The third P° level of three bosons on a centre of charge 18, by projecting the repulsion

Three identical spinless bosons of unit mass and charge −1 move around a fixed charge Z = 18. In the continuum and in atomic units, H = Σᵢ(pᵢ²/2 − 18/rᵢ) + Σᵢ<ⱼ 1/rᵢⱼ. The sector P° has L = 1 and odd parity, with multiplets at E₁ ≤ E₂ ≤ …. Enclose E₃.

Bounds and ranges are rounded outwards (lower ends down, upper ends up), with the blocks' levels rounded down. The shares kept and each step's gap come from the printed numbers.

Without repulsion the orbitals lie at −162/n², and P° begins with 1s²2p at −364.5; 1s²3p at −342; 1s²4p at −334.125; 1s²5p at −330.48. So E₃ ≥ −334.125. As Z → ∞ the third level becomes 1s²4p. The hydrogenic Slater integrals of 1s²4p, in units of Z, are F⁰ = 5/8 for 1s²; F⁰ = 120149/1953125, G¹ = 270144/48828125 for 1s4p.

For a projector P on pair functions, Cauchy–Schwarz gives 1/r₁₂ ≥ P(P r₁₂ P)⁻¹P (Bazley). With a single function this replaces ⟨1/r₁₂⟩ by 1/⟨r₁₂⟩. At Z = 18 the three pairs of 1s²4p P° are:
pair | number | ⟨1/r₁₂⟩ | ⟨r₁₂⟩ | share kept
1s² S | 1 | F⁰ = 11.25 | 0.1215 | 73%
1s4p P° | 2 | F⁰ + G¹/3 = 1.140 | 1.281 | 68%
Summed over pairs, that keeps 9.79 of a repulsion of 13.5.

Let P cover all pairs from 1s, 2p–4p, so that a boson outside this set feels no repulsion. Lower all omitted orbitals of each l to the first of them, written for instance ≥5p (Fox). This comparison Hamiltonian splits into blocks. The inner block, with all three in the set, has 21 states, starting at −348.781, −330.502 and −324.118. The others have infinitely degenerate levels. Here are the lowest few, one for each symmetry of the core, which is named by its largest component:
1s² S + ≥5p: −315.720 − 162/25 ≥ −322.200
1s2p P° + ≥2s: −198.758 − 162/4 ≥ −239.258
No such block undercuts −324.118, so E₃ ≥ −324.118.

Next we add hydrogenic shells or compact orbitals r^(l+j) exp(−36r), j = 0, 1, …, whose one-boson levels are also replaced by lower bounds. Compact (1,1) means one s and one p in all. At each step E₃ lies above the lesser of the two block columns, and below full CI in the same orbitals, all verified in interval arithmetic. Gaps are relative to 13.270, the best CI energy's rise above −334.125, and times leave out the integrals and the other moves.
step | added | states | inner block's third level | lowest other block | CI | gap | seconds | other moves tried, and their gaps
1 | 1s, 2p–4p | 21 | −324.118 | S + ≥5p at −322.200 | −320.201 | 30% | 0.04 | –
2 | compact (1,1) | 52 | −322.086 | S + ≥5p at −320.190 | −320.284 | 14% | 0.01 | 5p: 26%
3 | compact (2,2,1) | 130 | −321.626 | S + ≥5p at −319.773 | −320.392 | 9.3% | 0.03 | 5p: 10%
4 | 5p | 192 | −321.523 | S + ≥6p at −317.793 | −320.710 | 6.1% | 0.04 | compact (3,3,2,1): 7.5%; 3d: 9.3%
5 | compact (3,3,2,1) | 429 | −321.349 | S + ≥6p at −317.674 | −320.752 | 4.5% | 0.08 | 6p: 5.5%; 3d: 6.1%
6 | compact (5,4,3,2) | 920 | −321.247 | S + ≥6p at −317.616 | −320.779 | 3.5% | 0.08 | 6p: 3.9%; 3d: 4.5%
7 | compact (7,6,5,4,3) | 3186 | −321.118 | S + ≥6p at −317.551 | −320.815 | 2.3% | 0.3 | 6p: 3.0%; 3d: 3.5%
8 | 6p | 3578 | −321.093 | S + ≥7p at −316.358 | −320.841 | 1.9% | 0.4 | 3d: 2.3%
9 | 7p | 4008 | −321.082 | S + ≥8p at −315.583 | −320.850 | 1.7% | 0.3 | 3d: 1.9%
10 | 8p | 4479 | −321.076 | S + ≥9p at −315.051 | −320.855 | 1.7% | 0.5 | 3d: 1.7%
Thus −321.076 ≤ E₃ ≤ −320.855, from step 10.

These diagnostics are uncertified, and use unrounded values. The last CI state's repulsion of 13.0 comes mainly from the pair symmetries below. The fourth column is the share that the projection misses in each step's own CI state. The last is how far the third inner level, whichever state that then is, falls if this symmetry's repulsion is dropped.
symmetry | pairs | repulsion | missed at steps 1–10 | fall
S | 1.00 | 10.9 | 26%, 6.5%, 3.3%, 3.3%, 2.4%, 1.9%, 1.3%, 1.3%, 1.3%, 1.3% | 10.9
P° | 2.00 | 2.05 | 35%, 22%, 13%, 6.3%, 3.4%, 2.2%, 1.1%, 0.86%, 0.78%, 0.75% | 2.10
In all 0.16 is missed, 90% of it in S pairs, against a last gap of 0.221. Traces aside, the CI state (in brackets, the inner block's) has 2.000 (2.000) s and 1.000 (1.000) p bosons, and in unscreened orbitals it includes 89.2% (90.4%) 1s²4p, 6.8% (5.4%) 1s²5p, 2.3% (2.0%) 1s²3p and 0.75% (0.55%) 1s²6p.

The P° continuum starts at the lowest S level of two bosons, which a separate calculation puts in [−312.91, −312.90]. So E₃ is bound by 7.94 to 8.18. Step 10's other eigenvalues put E₁ in [−344.854, −344.640] and E₂ in [−327.261, −327.047]. With the inner block's next level in place of its third, the lower bound on E₄ first clears −320.855 at step 2, with −320.190, and reaches −318.213 at step 10, which proves E₄ − E₃ ≥ 2.642.

Beyond first order, Δ = E₃ + (33/32)Z² − 0.75172Z lies in [−0.482, −0.260]. Projection and CI at other charges give:
Z = 6 (1s, 2p–7p + 25 compact): E₃ in [−32.947, −32.899], Δ in [−0.333, −0.284]
Z = 10 (1s, 2p–8p + 25 compact): E₃ in [−95.991, −95.882], Δ in [−0.384, −0.274]